A sum of squares for a Heisenberg magnet on a graph of seven sites and seven bonds

Site i has spin sᵢ and spin vector Sᵢ (ħ = 1). Enclose the lowest eigenvalue E₀ of
  (a) H = 3S₁·S₂ + 3S₂·S₃ + 2S₃·S₄ + 2S₃·S₅ + 3S₄·S₆ + 2S₅·S₆ + 3S₅·S₇, with all spins 1/2
  (b) H = 3S₁·S₂ + 3S₂·S₃ + 4S₃·S₄ + 4S₃·S₅ + 3S₄·S₆ + 2S₅·S₆ + 4S₅·S₇, with all spins 1/2

Bounds are rounded outwards (lower ones down, upper ones up). Percentages come from the rounded numbers as printed.

(a) The aim is to write the energy as a constant plus squares A†A, whose means cannot be negative. Write [i j] for 4Sᵢ·Sⱼ. For spins ½, [i j]² = 3 − 2[i j] and [i j][j k] + [j k][i j] = 2[i k]. Let K = 4H = 3[1 2] + 3[2 3] + 2[3 4] + 2[3 5] + 3[4 6] + 2[5 6] + 3[5 7], and take
  A₁ = [3 4] + 3[3 6] − 2[3 7]
    A₁² = 42 − 2[3 4] + 6[4 6] − 4[4 7] − 18[3 6] − 12[6 7] − 8[3 7]
  A₂ = 4 + [1 2] + [2 3]
    A₂² = 22 + 6[1 2] + 6[2 3] + 2[1 3]
  A₃ = 10 + 2[3 4] − [4 5] + 3[4 6]
    A₃² = 142 + 32[3 4] − 22[4 5] + 42[4 6] − 4[3 5] + 12[3 6] − 6[5 6]
  A₄ = 12 + 2[3 5] + [4 5] + 2[5 6] + 3[5 7]
    A₄² = 198 + 40[3 5] + 22[4 5] + 40[5 6] + 54[5 7] + 4[3 4] + 8[3 6] + 12[3 7] + 4[4 6] + 6[4 7] + 12[6 7]
Let W = A₁² + 9A₂² + A₃² + A₄², and compare it with the energy term by term:
operator | coefficient in W | in 18K
[1 2] | 9·6 = 54 | 54
[2 3] | 9·6 = 54 | 54
[3 4] | −2 + 32 + 4 = 34 | 36
[3 5] | −4 + 40 = 36 | 36
[4 6] | 6 + 42 + 4 = 52 | 54
[5 6] | −6 + 40 = 34 | 36
[5 7] | 54 | 54
[4 7] | −4 + 6 = 2 | 0
[3 6] | −18 + 12 + 8 = 2 | 0
[6 7] | −12 + 12 = 0 | 0
[3 7] | −8 + 12 = 4 | 0
[1 3] | 9·2 = 18 | 0
[4 5] | −22 + 22 = 0 | 0
1 | 42 + 9·22 + 142 + 198 = 580 | 0
So 18K = W − 580 + 2[3 4] + 2[4 6] + 2[5 6] − 2[4 7] − 2[3 6] − 4[3 7] − 18[1 3]. As ⟨W⟩ ≥ 0 and each bracket is −3 or 1, 4E₀ ≥ (−580 − 6 − 6 − 6 − 2 − 2 − 4 − 18)/18 = −104/3 ≥ −34.6667.

For an upper bound, take 5a − 4b − 4c − 2d, where a = (1,2)(4,6)(5,7), b = (2,3)(4,6)(5,7), c = (1,2)(3,4)(5,6), d = (1,2)(3,6)(4,7) are products of singlets (↑↓ − ↓↑)/√2, with the free spin up. Between two of them, Sᵢ·Sⱼ is −3/4 or 3/4 times the overlap if their bonds link i to j in an odd or even number of steps, and otherwise 0. So
  ⟨a|H|a⟩ = (3/4)(−3 − 3 − 3) = −27/4
  ⟨a|b⟩ = −1/2, ⟨a|H|b⟩ = (−3/8)(−3 − 3 − 3 − 3) = 9/2
  ⟨a|c⟩ = −1/4, ⟨a|H|c⟩ = (−3/16)(−3 − 2 − 2 − 3 − 2 − 3) = 45/16
  ⟨a|d⟩ = 1/4, ⟨a|H|d⟩ = (3/16)(−3 + 2 + 2 − 3 − 2 − 3) = −21/16
  ⟨b|H|b⟩ = (3/4)(−3 − 3 − 3) = −27/4
  ⟨b|c⟩ = 1/8, ⟨b|H|c⟩ = (3/32)(−3 − 3 − 2 − 2 − 3 − 2 − 3) = −27/16
  ⟨b|d⟩ = −1/8, ⟨b|H|d⟩ = (−3/32)(−3 − 3 + 2 + 2 − 3 − 2 − 3) = 15/16
  ⟨c|H|c⟩ = (3/4)(−3 − 2 − 2) = −21/4
  ⟨c|d⟩ = −1/4, ⟨c|H|d⟩ = (−3/16)(−3 − 2 + 2 + 3 − 2 + 3) = −3/16
  ⟨d|H|d⟩ = (3/4)(−3) = −9/4
and ⟨H⟩ = [25·(−27/4) − 40·(9/2) − 40·(45/16) − 20·(−21/16) + 16·(−27/4) + 32·(−27/16) + 16·(15/16) + 16·(−21/4) + 16·(−3/16) + 4·(−9/4)]/[25 − 40·(−1/2) − 40·(−1/4) − 20·(1/4) + 16 + 32·(1/8) + 16·(−1/8) + 16 + 16·(−1/4) + 4] = −113/14 ≤ −8.0714.

Hence −8.6667 ≤ E₀ ≤ −8.0714, a gap of 7.4% of the trial energy's depth below the spectrum's mean (at 0). Numerically (uncertified) E₀ ≈ −8.2165, so the lower bound has 76% of the slack.

(b) Let K = 4H = 3[1 2] + 3[2 3] + 4[3 4] + 4[3 5] + 3[4 6] + 2[5 6] + 4[5 7], and take
  A₁ = 5 + 2[3 4] + 6[3 6] + 3[4 6]
    A₁² = 172 + 48[3 4] + 36[4 6]
  A₂ = 4 + [1 2] + [2 3]
    A₂² = 22 + 6[1 2] + 6[2 3] + 2[1 3]
  A₃ = 8 + 2[3 5] + [5 6] + 2[5 7]
    A₃² = 91 + 24[3 5] + 14[5 6] + 24[5 7] + 4[3 6] + 8[3 7] + 4[6 7]
Let W = A₁² + 6A₂² + 2A₃²:
operator | in W | in 12K
[1 2] | 6·6 = 36 | 36
[2 3] | 6·6 = 36 | 36
[3 4] | 48 | 48
[3 5] | 2·24 = 48 | 48
[4 6] | 36 | 36
[5 6] | 2·14 = 28 | 24
[5 7] | 2·24 = 48 | 48
[1 3] | 6·2 = 12 | 0
[3 6] | 2·4 = 8 | 0
[3 7] | 2·8 = 16 | 0
[6 7] | 2·4 = 8 | 0
1 | 172 + 6·22 + 2·91 = 486 | 0
So 12K = W − 486 − 4[5 6] − 12[1 3] − 8[3 6] − 16[3 7] − 8[6 7]. Thus 4E₀ ≥ (−486 − 4 − 12 − 8 − 16 − 8)/12 = −89/2 = −44.5.

For an upper bound, take 5a + 4b − 2c + 3d, where a = (1,2)(3,4)(5,7), b = (1,2)(3,5)(4,6), c = (1,2)(4,7)(5,6), d = (2,3)(4,6)(5,7). So
  ⟨a|H|a⟩ = (3/4)(−3 − 4 − 4) = −33/4
  ⟨a|b⟩ = 1/4, ⟨a|H|b⟩ = (3/16)(−3 − 4 − 4 − 3 − 2 − 4) = −15/4
  ⟨a|c⟩ = −1/4, ⟨a|H|c⟩ = (−3/16)(−3 − 4 − 4 − 3 − 2 − 4) = 15/4
  ⟨a|d⟩ = 1/4, ⟨a|H|d⟩ = (3/16)(−3 − 3 − 4 − 3 − 4) = −51/16
  ⟨b|H|b⟩ = (3/4)(−3 − 4 − 3) = −15/2
  ⟨b|c⟩ = −1/4, ⟨b|H|c⟩ = (−3/16)(−3 − 4 − 4 − 3 − 2 − 4) = 15/4
  ⟨b|d⟩ = 1/4, ⟨b|H|d⟩ = (3/16)(−3 − 3 − 4 − 3 − 4) = −51/16
  ⟨c|H|c⟩ = (3/4)(−3 − 2) = −15/4
  ⟨c|d⟩ = −1/4, ⟨c|H|d⟩ = (−3/16)(−3 − 3 − 3 − 2 − 4) = 45/16
  ⟨d|H|d⟩ = (3/4)(−3 − 3 − 4) = −15/2
and ⟨H⟩ = [25·(−33/4) + 40·(−15/4) − 20·(15/4) + 30·(−51/16) + 16·(−15/2) − 16·(15/4) + 24·(−51/16) + 4·(−15/4) − 12·(45/16) + 9·(−15/2)]/[25 + 40·(1/4) − 20·(−1/4) + 30·(1/4) + 16 − 16·(−1/4) + 24·(1/4) + 4 − 12·(−1/4) + 9] = −7197/716 ≤ −10.0516.

Hence −11.125 ≤ E₀ ≤ −10.0516, a gap of 11% of the trial energy's depth below the spectrum's mean (at 0). Numerically E₀ ≈ −10.2023, so the lower bound has 86% of the slack.